10 repelling beads joined by 12 springs

Classical beads a to j move in a plane. Each of the springs ab, bc, bd, bj, cd, ci, de, ef, ei, fg, fh, fi has the energy r²/2, and each of the 45 pairs of beads adds 1/r, r being their distance. Springs can cross. Enclose the lowest energy E₀.

Bounds are rounded outwards (lower ones down, upper ones up), the best c down, and energies in other dimensions up. Unless stated otherwise, gaps come from the printed bounds, and shares of the gap are rounded so that they add up.

For any w > 0, 1/r ≥ m(w) − wr²/2 with m = (3/2)w^(1/3), and equality at w = 1/r³. Giving each pair a weight w leaves Σ m(w) plus a quadratic form in the positions, with the matrix Ω = L − L(w), where L is the springs' graph Laplacian and L(w) that of the weights. So Ω ⪰ 0 proves E₀ ≥ Σ m(w).

Equal weights. The degrees are 1, 4, 3, 3, 3, 4, 1, 1, 3, 1, and det(λ − L) = λ(λ − 1)³(λ − 3)(λ − 5)²(λ³ − 8λ² + 15λ − 4). Its lowest nonzero root, 0.31867, must cover the eigenvalue 10w of L(w), so w = 0.03186 (rounded down) and E₀ ≥ 21.39.

Paths. There are 12, 16, 9, 4, 4 pairs at graph distances D = 1, 2, 3, 4, 5. Try w = c/D³. By Cauchy–Schwarz a pair's r² is at most D times the sum of r² along a shortest path, so it loads each spring there by c/D², shared equally among such paths. The loads, divided by c, are
ci de: 1 + 3/4 + (9/2)/9 + 2/16 + 2/25 = 2.455
bc bd ef fi: 1 + 3/4 + (5/2)/9 + 2/16 + 2/25 = 2.2328
ab bj fg fh: 1 + 3/4 + 2/9 + 1/16 + 2/25 = 2.1147
cd ei: 1 + 1/4 = 1.25
Loads up to 1 keep Ω ⪰ 0, so c ≈ 0.4073. The unrounded c gives m ≈ 1.1119, 0.5560, 0.3706, 0.2780, 0.2224 and E₀ ≥ 27.57. Testing Ω directly allows c = 0.4649, for 28.81.

Free weights. E is convex in the Gram matrix of the beads, so its minimum in 9 dimensions is easy to find, and its unrounded distances give the best w, here rounded down.
pairs | D | r | w | m | r in 2D
ab bj fg fh | 1 | 1.309 | 0.446 | 1.14605 | 1.31
bc bd ef fi | 1 | 1.346 | 0.41 | 1.11434 | 1.35
cd ei | 1 | 1.001 | 0.998 | 1.49900 | 0.99
ci de | 1 | 1.443 | 0.333 | 1.03970 | 1.44
ac ad cj dj eg eh gi hi | 2 | 2.436 | 0.0691 | 0.61553 | 2.27–2.62
aj gh | 2 | 1.769 | 0.18 | 0.84693 | 1.74
be bi cf df | 2 | 2.738 | 0.0487 | 0.54777 | 2.74
ce di | 2 | 1.756 | 0.184 | 0.85316 | 1.75
ae ai cg ch dg dh ej ij | 3 | 3.795 | 0.0182 | 0.39456 | 3.70–3.92
bf | 3 | 3.942 | 0.0163 | 0.38032 | 3.95
af bg bh fj | 4 | 4.985 | 0.00807 | 0.30087 | 5.01
ag ah gj hj | 5 | 6.002 | 0.00462 | 0.24983 | 5.91–6.16
Ω has the diagonal 0.182, 2.158, 0.852, 0.852, 0.852, 2.158, 0.182, 0.182, 0.852, 0.182, and exact elimination finds only the positive pivots 0.182, 0.473, 0.520, 0.307, 0.112, 0.193, 0.002, 0.002, 0.001. So E₀ ≥ 30.374. Weights of 14 digits (<0.01 s) give 30.389, and with the best of 150 descents in 2D,
30.389 ≤ E₀ ≤ 30.420.

Relative to the upper bound, the gap is 30% with equal weights, 9.4% with paths, 5.3% with the best c and 0.10% with free weights. The relaxed optimum spans 4 dimensions (numerically), with Σx² = 44.3, 1.56, 1.56, 1.00 along its principal axes. The trial has Σx² = 44.9, 4.01. Of the gap, from unrounded values, 0.3% is the quadratic form Ω, and the tangents lose 99.7%, led by the rows of ac (86.0%), ae (9.4%) and ag (1.6%). The best energies found in 1D (33.710) and in 3D (30.390) obey the same bound.